The mixture A₄B₄C₂ in a one-dimensional trap, with Gaussian forces

Four bosons A of mass 4, four bosons B of mass 3 and two bosons C of mass 1 move in ℝ, each with p²/2m + ½mx² (ħ = ω = 1). A pair at distance r has V = −exp(−r²) for AA, V = −0.5 exp(−r²) for AB, V = −2 exp(−r²) for AC, V = 0.5 exp(−r²) for BB, V = −0.5 exp(−r²) for BC and V = exp(−r²) for CC. E is the ground-state energy.

Bounds, including those on the pairs' levels, are rounded outwards (lower ones down, upper ones up). The gap and percentages come from the printed numbers.

The total mass is 16 + 12 + 2 = 30. Post's identity makes H − 1/2 a sum of pair terms ½wp² + ½kr² + V, with k = mm′/30 and w = (m + m′)²/(30mm′). Bazley's projection certifies their levels.
pair | number | k | w | √(wk) | first order | level ≥
AA | 6 | 8/15 | 2/15 | 0.26667 | 0.1333 − 0.8165 | −0.7284
AB | 16 | 2/5 | 49/360 | 0.2333 | 0.1167 − 0.3974 | −0.2986
AC | 8 | 2/15 | 5/24 | 0.16667 | 0.0833 − 1.3333 | −1.5738
BB | 6 | 3/10 | 2/15 | 0.2000 | 0.1000 + 0.3873 | 0.4357
BC | 8 | 1/10 | 8/45 | 0.1333 | 0.0667 − 0.3273 | −0.3081
CC | 1 | 1/30 | 2/15 | 0.06667 | 0.0333 + 0.5774 | 0.1725
So E ≥ 0.5 − 6 × 0.7284 − 16 × 0.2986 − 8 × 1.5738 + 6 × 0.4357 − 8 × 0.3081 + 0.1725 = −20.9165.

The internal kinetic energy of A₄, B₄ and C₂ can be reshared, since any normalized mix of pᵢ − P/N, pⱼ − P′/N′ and two species' relative momentum is conjugate to r, with P and P′ their total momenta. A share s from N bosons of total mass M gives like pairs w = 4s/M, and n unlike pairs √w = Σ√(s(N − 1)²/Mn) + √((M + M′)²/30MM′n). A gives 0.457 (was 8/15) to AA, 0.238 (was 2/5) to AB and 0.305 (was 1/15) to AC; B gives 0.662 (was 8/15) to AB, 0.142 (was 2/5) to BB and 0.196 (was 1/15) to BC; C gives 0.786 (was 8/15) to AC, 0.182 (was 2/5) to BC and 0.032 (was 1/15) to CC (0.89 s to optimize).
pair | w, rounded down | √(wk) | first order | level ≥
AA | 0.457 × 1/4 ≥ 0.11425 | 0.2468 | 0.1234 − 0.8268 | −0.7473
AB | [√(0.238 × 9/256) + √(0.662 × 3/64) + √(49/5760)]² ≥ 0.12950 | 0.2276 | 0.1138 − 0.3992 | −0.3031
AC | [√(0.305 × 9/128) + √(0.786 × 1/16) + √(27/640)]² ≥ 0.32887 | 0.2094 | 0.1047 − 1.2474 | −1.4765
BB | 0.142 × 1/3 ≥ 0.047333 | 0.1192 | 0.0596 + 0.4230 | 0.4081
BC | [√(0.196 × 3/32) + √(0.182 × 1/16) + √(49/1440)]² ≥ 0.18205 | 0.1349 | 0.0675 − 0.3262 | −0.3061
CC | 0.032 × 2 ≥ 0.064000 | 0.04619 | 0.0231 + 0.6474 | 0.1468
Now E ≥ 0.5 − 6 × 0.7473 − 16 × 0.3031 − 8 × 1.4765 + 6 × 0.4081 − 8 × 0.3061 + 0.1468 = −20.4988.

From above take exp(−½Σar²), with a = 1.1 for AA, 0.65 for AB, 0.63 for AC, 0.14 for BB, 0.23 for BC and −0.072 for CC. A pair has ⟨r²⟩ = (1/2)R and ⟨exp(−r²)⟩ = (1 + R)^(−1/2), where R is its resistance in a network of conductances a. Modes within A have stiffness 4 × 1.1 + 4 × 0.65 + 2 × 0.63 = 8.26, within B have stiffness 4 × 0.65 + 4 × 0.14 + 2 × 0.23 = 3.62 and within C have stiffness 4 × 0.63 + 4 × 0.23 − 2 × 0.072 = 3.296. Energies are rounded up.
pair | R | (1/4)a(1/m + 1/m′) | (1/4)kR | ⟨V⟩ | all such pairs
AA | 2/8.26 ≈ 0.2421 | 0.1375 | 0.0323 | −0.8972 | −4.3644
AB | (3/4)/8.26 + (3/4)/3.62 + 1/11.75 ≈ 0.3831 | 0.0948 | 0.0384 | −0.4251 | −4.6704
AC | (3/4)/8.26 + (1/2)/3.296 + 1/6.603 ≈ 0.39394 | 0.1969 | 0.0132 | −1.6939 | −11.8704
BB | 2/3.62 ≈ 0.5525 | 0.0234 | 0.0415 | 0.4013 | 2.7972
BC | (3/4)/3.62 + (1/2)/3.296 + 1/5.235 ≈ 0.5499 | 0.0767 | 0.0138 | −0.4016 | −2.4888
CC | 2/3.296 ≈ 0.6068 | −0.0360 | 0.0051 | 0.7889 | 0.7580
With the centre of mass, E ≤ −19.3388.

So −20.4988 ≤ E ≤ −19.3388. The gap 1.1600 is 3.6% of the trial state's Σ|⟨V⟩| = 32.1, and resharing closed 26% of Post's. Gaussians of the unrounded widths overshoot the reshared levels by totals of 0.0022 for AA, 0.0145 for AB, 0.0361 for AC, 0.3367 for BB, 0.0085 for BC and 0.6736 for CC, leaving 0.0884 for the trial state's extra kinetic energy and rounding. Attraction wins, as E is below the free 5. Without the trap this state has internal energy −21.117 or less, so some of the atoms bind by themselves.

Changing only AB gives:
V for AB | A's share to AB | Post | reshared | upper
0.5 exp(−r²) | 0.036 | −8.506 | −7.745 | −6.394
−0.25 exp(−r²) | 0.177 | −17.535 | −17.089 | −15.970
−exp(−r²) | 0.344 | −27.896 | −27.463 | −26.244